Bounds on the spin states of a tetrahedron of two-orbital ions with three electrons

The cluster has eight orbitals and three electrons, with model parameters in eV:
- ions A, B, C and D: orbitals a and b at ε = 0; U = 1.5, J = 0.3
Each atom has Σ εᵢnᵢ + U Σ nᵢ↑nᵢ↓, plus Kanamori's (U − 5J/2)nᵢnⱼ − 2J Sᵢ·Sⱼ + J(c†ᵢ↑c†ᵢ↓cⱼ↓cⱼ↑ + h.c.) for each pair of its orbitals. The hopping −t Σσ (c†ᵢσ cⱼσ + h.c.) has t = 0.4 for A(a)–B(a), B(a)–C(a), C(a)–D(a), A(a)–D(a), A(a)–C(a) and B(a)–D(a).

E(S) is this finite model's lowest energy with total spin S. Which spin is lowest, and how much of the Hilbert space does a proof need?

Bounds are rounded outwards (lower ones down, upper ones up, after a tiny safety margin that can shift even round values). Differences and percentages come from the printed numbers.

Write n(s) for an atom with n electrons and spin s. The atomic multiplets used below are
- A, B, C and D: 0(0) at 0; 1(1/2) at 0; 2(1) at 0.6; 2(0) at 1.2 and 1.8; 3(1/2) at 3

Sort the states of spin S into classes by the multiplet on each atom, merging classes that differ by a symmetry of the bond pattern. If a state's parts have lengths xₖ, then ⟨H⟩ ≥ Σ fₖxₖ² − 2Σ τₖₗxₖxₗ, where fₖ is class k's atomic energy and τₖₗ, for l < k, is the norm of the hopping between two classes. So this comparison matrix's lowest eigenvalue bounds E(S) from below. H also conserves the parity of the electron count in each of {A(a), B(a), C(a), D(a)}, A(b), B(b), C(b) and D(b), so each parity sector can have its own matrix, and E(S) is at least the least of their bounds. Numerically a lowest state lies in (even, odd, even, even, even) for S = 1/2 and (odd, even, even, odd, odd) for S = 3/2. There the matrix has five classes for S = 1/2 and two classes for S = 3/2. Hopping within a class lowers f by the amount shown.

class | A B C D | f | τ to earlier rows, S = 1/2 | τ to earlier rows, S = 3/2 | x² at the bound, S = 1/2 | true weight
1 | 1(1/2) 1(1/2) 1(1/2) 0(0) | 0 | 0.800 within | 0.400 within | 0.551 | 0.593
2 | 2(1) 1(1/2) 0(0) 0(0) | 0.6 | 0.693 to 1, 0.800 within | 0.800 to 1, 0.400 within | 0.223 | 0.231
3 | 2(0) 1(1/2) 0(0) 0(0) | 1.2 | 0.894 to 1, 0.346 to 2, 0.847 within | no such state | 0.162 | 0.114
4 | 2(0) 1(1/2) 0(0) 0(0) | 1.8 | 0.800 to 1, 0.346 to 2, 0.200 to 3 | no such state | 0.050 | 0.051
5 | 3(1/2) 0(0) 0(0) 0(0) | 3 | 0.849 to 2, 0.490 to 3 | no such state | 0.014 | 0.011

With their entries unrounded, the matrices' lowest eigenvalues are at least −1.965 and −0.955. Next, keep all states below a cut in f. Alone they give an upper bound. Keeping their coupling to the rest, whose own block is replaced by floors from its comparison matrix, gives a lower bound. For S = 1/2 the cuts keep 88 and 160 of 168 states. The last row is a verified diagonalization, and the others took 0.2 s in all.

method | E(1/2) | E(3/2)
classes by charge alone | ≥ −2.059 | ≥ −1.107
classes by multiplet | ≥ −2.152 | ≥ −1.107
classes by multiplet and parity | ≥ −1.965 | ≥ −1.001
cut at 1 eV | [−1.954, −1.254] | [−0.955, −0.954]
cut at 3 eV | [−1.853, −1.802] | [−0.955, −0.954]
all states | [−1.8523, −1.8522] | [−0.9545, −0.9544]

For S = 1/2 the multiplet bound in the sector shown misses the last row's upper end by 0.1128 eV, or 6.1% of |E(1/2)|, which measures the gain from hopping. Making the true state's couplings between classes all negative changes nothing, so the slack comes from its parts not attaining the norms and floors. Finer classes needn't help: for S = 1/2, splitting the charge classes by multiplet lowers the bound. The ground state is a doublet, and the quartet is 897.7 to 897.9 meV higher. Given its upper bound, the rows down to classes by charge alone already exclude the other spin shown.

With every hopping scaled, the bound by multiplet and parity and a numerical eigenvector give these brackets.

factor | E(1/2) | E(3/2) | width/|E(1/2)|
0.25 | [−0.3160, −0.3097] | [−0.16056, −0.16055] | 2.0%
0.5 | [−0.805, −0.771] | [−0.40001, −0.39999] | 4.4%
1.5 | [−3.199, −2.998] | [−1.640, −1.536] | 6.7%
2 | [−4.459, −4.167] | [−2.290, −2.127] | 7.0%